Raising a lower bound with cutting planes, one fixed square at a time: one C–N σ bond and one lone pair of the molecule CN1CB=C1S

The molecule C₃H₆BNS (SMILES CN1CB=C1S, with its heavy atoms numbered from the left). Bond lengths in Å: C1–N 1.44. We keep 4 electrons in 3 localized RHF/6-31G orbitals, and freeze the other 48. Filled in the mean field: 1 = σ(C1–N), 2 = sp(N). Empty: 3 = σ*(C1–N).

Let a_p and b_p remove an up and a down electron from orbital p, and E_pq = a_p†a_q + b_p†b_q. Then H = Σ h_pq E_pq + ½ Σ (pq|rs) (E_pq E_rs − δ_qr E_ps) is defined by these rounded integrals, with h_pq = h_qp and (pq|rs) = (qp|rs) = (rs|pq). Any others are set to zero. That can drop small repulsion integrals, apart from their mean field, which we add to h. With that and the rounding, this H is only a model of the active space. Energies are in millihartree.
h11 = −2595, h22 = −2185, h33 = −1504, h12 = −163, h13 = 316, h23 = 53
(11|11) = 750, (11|22) = 503, (11|33) = 669, (22|22) = 685, (22|33) = 477, (33|33) = 656
(12|12) = 33, (13|13) = 168, (23|23) = 27
(11|12) = 13, (11|13) = −67, (11|23) = −31, (22|12) = 34, (22|13) = −136, (22|23) = −4, (33|12) = 9, (33|13) = −27, (33|23) = −26
(12|13) = −13, (12|23) = −23, (13|23) = −6

E₀ is the lowest energy of this finite-basis H for N↑ = 2 up and N↓ = 2 down electrons. Write u_p = a_p†a_p and d_p = b_p†b_p for the occupations. ⟨H⟩ is linear in the moments, the expectation values of normal-ordered products, which make up the reduced density matrices (RDMs). As H is real, we can take the state to be real, so that a product and its adjoint have the same moment. We also average every state over exchanging up and down, so that ⟨d1⟩ = ⟨u1⟩ and so on. Minimizing ⟨H⟩ over all values of the moments that meet a chosen set of necessary conditions is a semidefinite program, and gives a lower bound (the variational 2-RDM method, or bootstrap).

The N-representability conditions that we impose are:
- Sum rules: ⟨(N↑ − 2)X⟩ = ⟨(N↓ − 2)X⟩ = 0, where X is 1, a_p†a_q or b_p†b_q.
- Box bounds: a product of occupations has a moment between 0 and 1, and any other moment is within ±0.5.
- ⟨A†A⟩ ≥ 0 for each single operator A that is a product of one or two creators or annihilators.
- The square O†O has ⟨O†O⟩ ≥ 0 for every real combination O of the operators in a chosen basis, so that their moment matrix ⟨A†B⟩ is positive semidefinite. It has a block for each way of changing N↑ and N↓, up to exchanging them: a†a (with b†b and 1), a†b, aa, ba, a†a†, a†b†, a and a†. Complete blocks give the P (pair), Q (hole pair) and G (particle–hole) conditions. With only two holes, Q alone would already be exact.

This H is small enough to diagonalize, so we do that first. To make a trial state, we take the main kets of the exact lowest state, and optimize and round their amplitudes. This trial state, which we don't normalize, gives an upper bound. In its kets, pq creates the singlet pair a_p†b_q† + a_q†b_p†, and pp creates a_p†b_p†.
ψ = 200|11 22⟩ − 17|22 33⟩ − 3|11 33⟩ − 2|12 33⟩
Its energy is U ≈ −6193.700, and its correlation energy, counted from its first ket, is 14.7. The orbitals hold 1.99, 2.00 and 0.02 electrons, each rounded separately. By the gap we mean U minus the lower bound, and by a gain or loss a rise or fall of the lower bound. We also solve with complete blocks beforehand, and use that bound and E₀ to judge our progress and decide when to stop.

We start with an empty basis. The bound is then −7413.

Instead of enlarging the basis, we now add cutting planes: single conditions ⟨O†O⟩ ≥ 0, in which O has up to 3 terms with fixed coefficients. The problem is then a linear program. The most violated cut on a few operators is the lowest eigenvector of their moment matrix at the minimizer. We also try 1 − θ times that matrix plus θ times the trial state's, which favours an O that nearly annihilates ψ. The eigenvectors are scaled and rounded to integers.

If the square averages to −v at the minimizer and to s in ψ, then moving the minimizer a fraction v/(v + s) of the way to ψ satisfies the cut. So its gain has the ceiling gap × v/(v + s). At each step we search all the operators, in the basis or not, for small sets that give a violated cut, and shortlist up to ten by cheap estimates that use ψ. We make their cuts for θ = 0, 0.5, 0.8 and 0.95, and discard any that the minimizer satisfies. We try the rest by solving again, and keep the best. Those that we show or work through are picked afterwards: the winner, and a random sample that favours cuts from the same set. Choices are made before rounding, and ties or very near ties are broken arbitrarily. Gains, losses and computed bounds follow from the rounded gaps, so a very small gain or loss shows as zero. Moments, matrix entries, weights and other diagnostics are each rounded from unrounded values, so they can disagree in the last digits, or show as zero when small. Numbers are computed in floating point unless they are called proved. Proved bounds are rounded outwards, and the windows between them come from the printed numbers. By the minimizer we mean the optimal moments, taken near their analytic centre if they aren't unique.

The dual solution is a certificate: it writes ⟨H⟩ as the bound plus nonnegative terms, such as weighted squares. A term's slack is its value in ψ, so the slacks add up to the gap and show where the bound, or ψ, falls short. In a tight certificate, an operator's square can therefore have a large weight only if the operator nearly annihilates ψ. A certificate's split into squares isn't unique, so squares that we quote in different places can come from different splits.

Step 1. The gap is 1219. We try 11 cuts, and show 5.
Terms with most slack, taking at most one from each block: 336(0.5 + ⟨a1†b3†b1a3⟩) has 168; 298(0.5 + ⟨d3a1†a3⟩) has 149.
The minimizer has ⟨a1†b2†b1a3⟩ = 0.5 (0.00 in ψ; coefficient −52 in ⟨H⟩, counting every term with this moment) and ⟨d3a1†a3⟩ = −0.5 (0.00 in ψ; coefficient −108 in ⟨H⟩). For A = a1†a2, B = u3 and C = b1†b3,
⟨A†A⟩ = ⟨u2⟩ − ⟨u1u2⟩ = 0
⟨A†B⟩ = ⟨u3a1†a2⟩ = 0.5, ⟨B†B⟩ = ⟨u3⟩ = 0
⟨A†C⟩ = ⟨a1†b2†b1a3⟩ = 0.5, ⟨B†C⟩ = ⟨d3a1†a3⟩ = −0.5, ⟨C†C⟩ = ⟨u3⟩ − ⟨u1u3⟩ = 0
In ψ, these entries are 0.007; 0.00, 0.01; 0, 0, 0.007.
θ | O | ⟨O†O⟩ | in ψ | ceiling | gain
0 | A − B − C | −3.0 | 0.02 | 1211 | 201
0.95 | a1†b1 − a3†b3 | −1.0 | <0.01 | 1219 | 168
0 | a2†b1 − a2†b2 + a2†b3 | −4.0 | <0.01 | 1219 | 184
0 | b3a1 + b1a3 | −1.0 | <0.01 | 1219 | 168
0 | b3a1 + b1a3 + b3a3 | −3.0 | 0.01 | 1215 | 223
We keep the square of b3a1 + b1a3 + b3a3. Since b3a3 takes an electron from the nearly empty σ*(C1–N), it nearly annihilates ψ, and its square averages to only 0.0076 there.

Step 2. The gap is 996. We try 9 cuts, and show 4.
The minimizer has ⟨a1†b2†b1a2⟩ = −0.5 (0.00 in ψ; coefficient 66 in ⟨H⟩) and ⟨u3a1†a2⟩ = 0.5 (0.00 in ψ; coefficient 60 in ⟨H⟩). For A = a1†a2, B = u3 and C = b1†b2,
⟨A†A⟩ = ⟨u2⟩ − ⟨u1u2⟩ = 0
⟨A†B⟩ = ⟨u3a1†a2⟩ = 0.5, ⟨B†B⟩ = ⟨u3⟩ = 0
⟨A†C⟩ = ⟨a1†b2†b1a2⟩ = −0.5, ⟨B†C⟩ = ⟨d3a1†a2⟩ = 0.5, ⟨C†C⟩ = ⟨u2⟩ − ⟨u1u2⟩ = 0
In ψ, these entries are 0.007; 0.00, 0.01; 0.00, 0.00, 0.007.
θ | O | ⟨O†O⟩ | in ψ | ceiling | gain
0 | A − B + C | −3.0 | 0.02 | 989 | 116
0 | a1†a2 − u3 + b2†b1 | −3.0 | 0.01 | 993 | 116
0.95 | 9 a1†b1† + a3†b3† | −8.0 | 0.05 | 990 | 150
0.8 | a1†b3† + a3†b1† | −1.0 | 0 | 996 | 94
We keep the square of 9 a1†b1† + a3†b3†. To see why a1†b1† and a3†b3† go together, note that a1†b1†|22 33⟩ = a3†b3†|11 22⟩. These kets have amplitudes −17 and 200 in ψ, so they cancel in a1†b1† + 0.085 a3†b3†. Its square averages to 0 in ψ, against 0.0072 for a1†b1† alone.

Step 3. The gap is 846. We try 6 cuts, and show 5.
Terms with most slack: 187(0.5 + ⟨a1†b3†b1a3⟩) has 93; 160(0.5 − ⟨a1†a2⟩) has 80; 160(0.5 − ⟨u3a1†a2⟩) has 80.
The minimizer has ⟨a1†b1†b2a2⟩ = −0.5 (0.00 in ψ; coefficient 66 in ⟨H⟩) and ⟨u3a1†a2⟩ = 0.5 (0.00 in ψ; coefficient 60 in ⟨H⟩). For A = a1†a2, B = b2†b1 and C = d3,
⟨A†A⟩ = ⟨u2⟩ − ⟨u1u2⟩ = 0
⟨A†B⟩ = ⟨a1†b1†b2a2⟩ = −0.5, ⟨B†B⟩ = ⟨u1⟩ − ⟨u1u2⟩ = 0
⟨A†C⟩ = ⟨d3a1†a2⟩ = 0.5, ⟨B†C⟩ = ⟨u3a1†a2⟩ = 0.5, ⟨C†C⟩ = ⟨u3⟩ = 0
In ψ, these entries are 0.007; 0.001, 0.00; 0.001, 0.001, 0.008.
θ | O | ⟨O†O⟩ | in ψ | ceiling | gain
0 | A + B − C | −3.0 | 0.01 | 843 | 116
0 | u1 − u2 + b1†b3 | −2.0 | 0.01 | 842 | 138
0.8 | a2†a1 + b2†b1 − d3 | −3.0 | <0.01 | 846 | 116
0.8 | b3a1 − b3a2 + b1a3 | −3.0 | 0.01 | 843 | 74
0 | b3a1 + b1a3 − b2a3 | −3.0 | 0.01 | 843 | 74
We keep the square of u1 − u2 + b1†b3. Note that u1|11 22⟩ = u2|11 22⟩. So this ket of ψ is annihilated by u1 − u2. Its square averages to 0.008 in ψ, against 1.0 for u1 alone.

Step 4. The gap is 708. We try 6 cuts, and show 5.
The minimizer has ⟨a1†b1†b2a2⟩ = −0.5 (0.00 in ψ; coefficient 66 in ⟨H⟩) and ⟨u3a1†a2⟩ = 0.5 (0.00 in ψ; coefficient 60 in ⟨H⟩). For A = a1†a2, B = b2†b1 and C = d3,
⟨A†A⟩ = ⟨u2⟩ − ⟨u1u2⟩ = 0
⟨A†B⟩ = ⟨a1†b1†b2a2⟩ = −0.5, ⟨B†B⟩ = ⟨u1⟩ − ⟨u1u2⟩ = 0
⟨A†C⟩ = ⟨d3a1†a2⟩ = 0.5, ⟨B†C⟩ = ⟨u3a1†a2⟩ = 0.5, ⟨C†C⟩ = ⟨u3⟩ = 0
In ψ, these entries are 0.007; 0.001, 0.00; 0.001, 0.001, 0.008.
θ | O | ⟨O†O⟩ | in ψ | ceiling | gain
0 | A + B − C | −3.0 | 0.01 | 706 | 116
0.95 | a2†a1 − b1†b3 − b2†b3 | −3.0 | 0.01 | 706 | 98
0.5 | b3a1 − b3a2 + b1a3 | −3.0 | 0.01 | 706 | 74
0.95 | b3a1 + b1a3 − b2a3 | −3.0 | 0.01 | 706 | 74
0 | a2†b2† + a2†b3† + a3†b2† | −4.0 | <0.01 | 708 | 88
We keep the square of a1†a2 + b2†b1 − d3. Since b2†b1 puts an electron into the nearly full sp(N), it nearly annihilates ψ, and its square averages to only 0.0003 there.

Step 5. The gap is 592. We try 11 cuts, and show 5.
The minimizer has ⟨a1†b1†b3a2⟩ = 0.5 (0.00 in ψ; coefficient −52 in ⟨H⟩) and ⟨a1†b2†b3a2⟩ = 0.5 (0.00 in ψ; coefficient −92 in ⟨H⟩). For A = a1†a3, B = a2†a3 and C = b2†b1,
⟨A†A⟩ = ⟨u3⟩ − ⟨u1u3⟩ = 0
⟨A†B⟩ = −⟨u3a1†a2⟩ = −0.5, ⟨B†B⟩ = ⟨u3⟩ − ⟨u2u3⟩ = 0
⟨A†C⟩ = ⟨a1†b1†b3a2⟩ = 0.5, ⟨B†C⟩ = ⟨a1†b2†b3a2⟩ = 0.5, ⟨C†C⟩ = ⟨u1⟩ − ⟨u1u2⟩ = 0
In ψ, these entries are 0.01; 0.00, 0.00; 0, 0, 0.00.
θ | O | ⟨O†O⟩ | in ψ | ceiling | gain
0 | A + B − C | −3.0 | 0.01 | 590 | 98
0.8 | a1†a2 − b1†b3 − b2†b3 | −3.0 | 0.01 | 590 | 98
0.5 | a1†a3 + b1†b3 | −1.0 | 0.01 | 586 | 93
0.5 | a2†a1 − b1†b3 − b2†b3 | −3.0 | 0.01 | 590 | 98
0.8 | 4 b3a1 + 4 b1a3 − b2a2 | −23 | 1.0 | 567 | 132
We keep the square of 4 b3a1 + 4 b1a3 − b2a2.

Step 6. The gap is 460. We try 10 cuts, and show 5.
Terms with most slack: 95(0.5 − ⟨a1†a2⟩) has 47; 95(0.5 − ⟨u3a1†a2⟩) has 47.
The minimizer has ⟨a1†b2†b1a2⟩ = −0.5 (0.00 in ψ; coefficient 66 in ⟨H⟩) and ⟨a1†b2†b1a3⟩ = 0.5 (0.00 in ψ; coefficient −52 in ⟨H⟩). For A = a1†b1, B = a2†b2 and C = a2†b3,
⟨A†A⟩ = ⟨u1⟩ − ⟨u1d1⟩ = 0
⟨A†B⟩ = −⟨a1†b2†b1a2⟩ = 0.5, ⟨B†B⟩ = ⟨u2⟩ − ⟨u2d2⟩ = 0
⟨A†C⟩ = −⟨a1†b2†b1a3⟩ = −0.5, ⟨B†C⟩ = ⟨a2†a3⟩ − ⟨d2a2†a3⟩ = 0.75, ⟨C†C⟩ = ⟨u3⟩ − ⟨u2d3⟩ = 0
In ψ, these entries are 0.00; 0.00, 0.00; 0, 0, 0.00.
θ | O | ⟨O†O⟩ | in ψ | ceiling | gain
0 | A − B + C | −3.5 | <0.01 | 460 | 102
0.8 | 4 a1†a2 + 4 b1†b2 − d1 | −23 | 1.2 | 437 | 48
0.5 | 2 a2†a1 − 2 b2†b3 − u2 | −7.0 | 1.0 | 403 | 81
0.95 | a2†a1 − a2†a3 + b2†b1 | −2.0 | <0.01 | 460 | 66
0.95 | a2†b2† + a2†b3† + a3†b2† | −4.0 | <0.01 | 460 | 88
We keep the square of a1†b1 − a2†b2 + a2†b3.

Step 7. The gap is 358. We try 8 cuts, and show 4.
The minimizer has ⟨u3a1†a2⟩ = 0.5 (0.00 in ψ; coefficient 60 in ⟨H⟩). For A = a2†a1 and B = u3,
⟨A†A⟩ = ⟨u1⟩ − ⟨u1u2⟩ = 0
⟨A†B⟩ = ⟨u3a1†a2⟩ = 0.5, ⟨B†B⟩ = ⟨u3⟩ = 0
In ψ, these entries are 0.00; 0.00, 0.01.
θ | O | ⟨O†O⟩ | in ψ | ceiling | gain
0 | A − B | −1.0 | 0.01 | 354 | 127
0.8 | 2 b2†b1 − a1†a2 − a1†a3 | −4.0 | 0.01 | 357 | 52
0.95 | a1†b1† − a2†b2† − a2†b3† | −3.5 | <0.01 | 358 | 63
0.95 | a1†b3† + a2†b3† | −1.0 | 0 | 358 | 55
We keep the square of a2†a1 − u3.

Step 8. The gap is 231.1. We try 6 cuts, and show 4.
Terms with most slack: 92(0.5 − ⟨a1†b2†b3a2⟩) has 46; 54(0.5 + ⟨a2†b3†b2a3⟩) has 27.
The minimizer has ⟨a1†b2†b3a2⟩ = 0.5 (0.00 in ψ; coefficient −92 in ⟨H⟩). For A = a2†a1 and B = b2†b3,
⟨A†A⟩ = ⟨u1⟩ − ⟨u1u2⟩ = 0
⟨A†B⟩ = ⟨a1†b2†b3a2⟩ = 0.5, ⟨B†B⟩ = ⟨u3⟩ − ⟨u2u3⟩ = 0
In ψ, these entries are 0.00; 0, 0.00.
θ | O | ⟨O†O⟩ | in ψ | ceiling | gain
0 | A − B | −1.0 | <0.01 | 231 | 46.0
0 | a2†a3 − b2†b1 | −1.0 | <0.01 | 231 | 46.0
0.5 | a1†b2† − a2†b3† | −1.0 | <0.01 | 231 | 46.0
0 | a2†b1† − a3†b2† | −1.0 | <0.01 | 231 | 46.0
We keep the square of a2†a1 − b2†b3.

Step 9. The gap is 185.1. We try 11 cuts, and show 7.
The minimizer has ⟨a1†b1†b3a2⟩ = 0.5 (0.00 in ψ; coefficient −52 in ⟨H⟩) and ⟨a2†b3†b2a3⟩ = −0.5 (0.00 in ψ; coefficient 54 in ⟨H⟩). For A = b3a2, B = b2a3 and C = b1a1,
⟨A†A⟩ = ⟨u2d3⟩ = 0
⟨A†B⟩ = ⟨a2†b3†b2a3⟩ = −0.5, ⟨B†B⟩ = ⟨u2d3⟩ = 0
⟨A†C⟩ = ⟨a1†b1†b3a2⟩ = 0.5, ⟨B†C⟩ = ⟨a1†b1†b3a2⟩ = 0.5, ⟨C†C⟩ = ⟨u1d1⟩ = 1
In ψ, these entries are 0.0073; 0, 0.007; 0, 0, 0.993.
θ | O | ⟨O†O⟩ | in ψ | ceiling | gain
0 | 2A + 2B − C | −7.0 | 1.1 | 160 | 45.5
0.8 | 4A + 4B − C | −23 | 1.2 | 176 | 38.9
0.95 | A + B | −1.0 | 0.01 | 183 | 27.0
0.5 | u1 − u2 − b1†b2 | −2.0 | 0.02 | 183 | 38.0
0.5 | a2†b1 − a2†b2 + a3†b3 | −3.0 | <0.01 | 185 | 41.0
0.8 | a2†b2 − a3†b3 | −1.0 | <0.01 | 185 | 27.0
0.5 | a1†b1† − a2†b3† − a3†b2† | −3.0 | 0.01 | 184 | 39.0
We keep the square of 2 b3a2 + 2 b2a3 − b1a1.

Step 10. The gap is 139.6. We try 6 cuts, and show 4.
The minimizer has ⟨d2a1†a2⟩ = −0.5 (0.00 in ψ; coefficient 136 in ⟨H⟩) and ⟨d1a1†a2⟩ = 0.5 (0.00 in ψ; coefficient 52 in ⟨H⟩). For A = u1, B = u2 and C = b1†b2,
⟨A†A⟩ = ⟨u1⟩ = 1
⟨A†B⟩ = ⟨u1u2⟩ = 1, ⟨B†B⟩ = ⟨u2⟩ = 1
⟨A†C⟩ = ⟨d1a1†a2⟩ = 0.5, ⟨B†C⟩ = ⟨d2a1†a2⟩ = −0.5, ⟨C†C⟩ = ⟨u2⟩ − ⟨u1u2⟩ = 0
In ψ, these entries are 0.99; 0.99, 1.00; 0.00, 0.00, 0.01.
θ | O | ⟨O†O⟩ | in ψ | ceiling | gain
0 | A − B − C | −2.0 | 0.02 | 138 | 35.2
0 | a1†b1 + a2†b1 | −1.0 | <0.01 | 140 | 25.0
0.8 | a1†b1† − a2†b1† | −1.0 | 0.01 | 138 | 21.8
0.8 | a2†b2† + a2†b3† + a3†b2† | −4.0 | <0.01 | 140 | 5.4
We keep the square of u1 − u2 − b1†b2.

Step 11. The gap is 104.4. We try 6 cuts, and show 4.
Terms with most slack: 54(0.5 + ⟨a2†b2†b3a3⟩) has 26; 24(0.5 − ⟨a1†b3†b2a3⟩) has 12; 24(0.5 − ⟨a1†b2†b3a3⟩) has 12.
The minimizer has ⟨a1†b3†b2a3⟩ = 0.5 (0.00 in ψ; coefficient −24 in ⟨H⟩). For A = a2†b3† and B = a3†b1†,
⟨A†A⟩ = 1 − ⟨u2⟩ − ⟨u3⟩ + ⟨u2d3⟩ = 0
⟨A†B⟩ = ⟨a1†b3†b2a3⟩ = 0.5, ⟨B†B⟩ = 1 − ⟨u1⟩ − ⟨u3⟩ + ⟨u1d3⟩ = 0
In ψ, these entries are 0; 0, 0.
θ | O | ⟨O†O⟩ | in ψ | ceiling | gain
0 | A − B | −1.0 | 0 | 104 | 12.0
0 | 2 a2†a3 − d1 + d2 | −3.9 | 0.01 | 104 | 20.5
0.8 | a1†b3† − a3†b2† | −1.0 | 0 | 104 | 12.0
0 | a2†b2† + a2†b3† + a3†b2† | −4.0 | <0.01 | 104 | 7.0
We keep the square of 2 a2†a3 − d1 + d2. Note that d1|11 22⟩ = d2|11 22⟩. So this ket of ψ is annihilated by d1 − d2. Its square averages to 0.008 in ψ, against 1.0 for d1 alone.

Steps 12 to 20, showing only what we keep:
step | gap | θ | O | ⟨O†O⟩ | in ψ | ceiling | gain
12 | 83.9 | 0 | a2†b1 + a3†b3 | −1.0 | <0.01 | 84 | 12.0
13 | 71.9 | 0.95 | 20 a2†b3 − a3†b2 | −19 | 0.5 | 70 | 25.8
14 | 46.1 | 0 | a1†a3 + a2†a1 + b1†b2 | −1.8 | 0.02 | 46 | 7.2
15 | 38.9 | 0.95 | 22 a1†b2† − a3†b3† | −21 | 0.6 | 38 | 11.5
16 | 27.42 | 0 | 2 a3a1 − a3a2 | −0.10 | 0.005 | 26.1 | 3.96
17 | 23.46 | 0 | a1†b1 − a2†b3 | −1.0 | <0.01 | 23.5 | 3.00
18 | 20.46 | 0 | a1†a2 + a2†a3 + b2†b3 | −2.0 | 0.01 | 20.4 | 1.50
19 | 18.96 | 0 | b3a2 + b2a3 − b3a3 | −3.0 | 0.02 | 18.8 | 0.75
20 | 18.21 | 0.8 | 12 a1†a3 + b3†b1 | −0.33 | 0.015 | 17.4 | 0.42

With 20 cuts, the bound is −6211.49 and the gap is 17.79. We stop here to keep the program small. These are the cuts' weights in the final certificate, and what each is now worth:
step | gain when added | weight now | loss if removed now
1 | 223 | 75 | 183.5
2 | 150 | 17 | 70.4
3 | 138 | 69 | 136.7
4 | 116 | 29 | 54.6
5 | 132 | 5.8 | 134.4
6 | 102 | 33 | 69.3
7 | 127 | 0 | 0.00
8 | 46.0 | 46 | 46.0
9 | 45.5 | 6.5 | 45.1
10 | 35.2 | 21 | 41.5
11 | 20.5 | 5.3 | 20.9
12 | 12.0 | 12 | 12.00
13 | 25.8 | 1.3 | 25.7
14 | 7.2 | 4.0 | 3.93
15 | 11.5 | 0.55 | 11.46
16 | 3.96 | 86 | 4.53
17 | 3.00 | 3.0 | 3.00
18 | 1.50 | 0.75 | 1.49
19 | 0.75 | 0.25 | 0.74
20 | 0.42 | 1.2 | 0.42
Putting the cuts' terms into the basis instead (33 more operators), so that the solver can choose the coefficients, leaves a gap of 0.374.

Completing every block, which gives all of P, Q and G, would leave a gap of 0.025. Adding the T1 and T2 conditions as well, ⟨O†O + OO†⟩ ≥ 0 for every cubic O, would leave 0.025.

For a proof in whole numbers, we take the conditions that we chose, and leave out operators or split blocks wherever that loses little. We then search for whole numbers near their sum-of-squares certificate for 20⟨H⟩, by lattice reduction and simulated annealing, having found nothing good enough for ⟨H⟩, 2⟨H⟩, 4⟨H⟩ or 10⟨H⟩.

Single squares, with |O|² = O†O: 1380|u1 − u2 + b1†b3|² + 580|a1†a2 + b2†b1 − d3|² + 920|a2†a1 − b2†b3|² + 420|u1 − u2 − b1†b2|² + 105|2 a2†a3 − d1 + d2|² + 80|a1†a3 + a2†a1 + b1†b2|² + 20|a1†a2 + a2†a3 + b2†b3|² + 25|12 a1†a3 + b3†b1|² + 660|a1†b1 − a2†b2 + a2†b3|² + 240|a2†b1 + a3†b3|² + 27|20 a2†b3 − a3†b2|² + 60|a1†b1 − a2†b3|² + 1730|2 a3a1 − a3a2|² + 1490|b3a1 + b1a3 + b3a3|² + 117|4 b3a1 + 4 b1a3 − b2a2|² + 130|2 b3a2 + 2 b2a3 − b1a1|² + 3261|a2†b3†|² + 19789|a1†b3†|² + 12187|a1†b2†|² + 340|9 a1†b1† + a3†b3†|² + 11|22 a1†b2† − a3†b3†|²
Sum rules: (N↑ − 2)(−27233 + 12557 u1 + 9280 a1†a2 − 9040 a1†a3 + 12733 u2 − 1440 a2†a3 + 4917 u3 − 11950 d1 + 1880 b1†b2 − 8120 b1†b3 + 14799 d2 − 2060 b2†b3 + 11519 d3)
Subtract the averages of all these from 20⟨H⟩. For example, these coefficients of 20⟨H⟩ split as follows:
⟨a1†a2⟩: −13040 = −13040 (sum rules)
⟨u3a1†a2⟩: 1200 = −8080 (single squares) + 9280 (sum rules)
⟨a1†b1†b2a2⟩: 1320 = 1320 (single squares)
⟨d2a1†a2⟩: 2720 = 840 (single squares) + 1880 (sum rules)
⟨a1†b1†b3a3⟩: 6720 = 6720 (single squares)
⟨a1†b2†b3a3⟩: −480 = −484 (single squares) + 4 (remainder)
⟨a2†b2†b3a3⟩: 1080 = 1080 (single squares)
The remainder is −122918 − 756⟨u2⟩ + 731⟨u1u3⟩ + 678⟨u1d3⟩ − 556⟨u2d2⟩ + 8⟨u2d3⟩ − 20⟨d3a2†a3⟩ − 8⟨a1†b3†b2a2⟩ − 4⟨a1†b3†b1a3⟩ + 4⟨a1†b2†b3a3⟩, which by the box bounds is at least −124248.
So E₀ ≥ −124248/20. The computed bound was −6211.49, so this shorter proof gives up 0.91.

With the trial state, we have proved −6212.40 ≤ E₀ ≤ −6193.70, a window of 18.70, or 1.3 times ψ's correlation energy. Our earlier diagonalization gave E₀ ≈ −6193.73, so the lower bound is off by 18.67 and the upper by 0.03.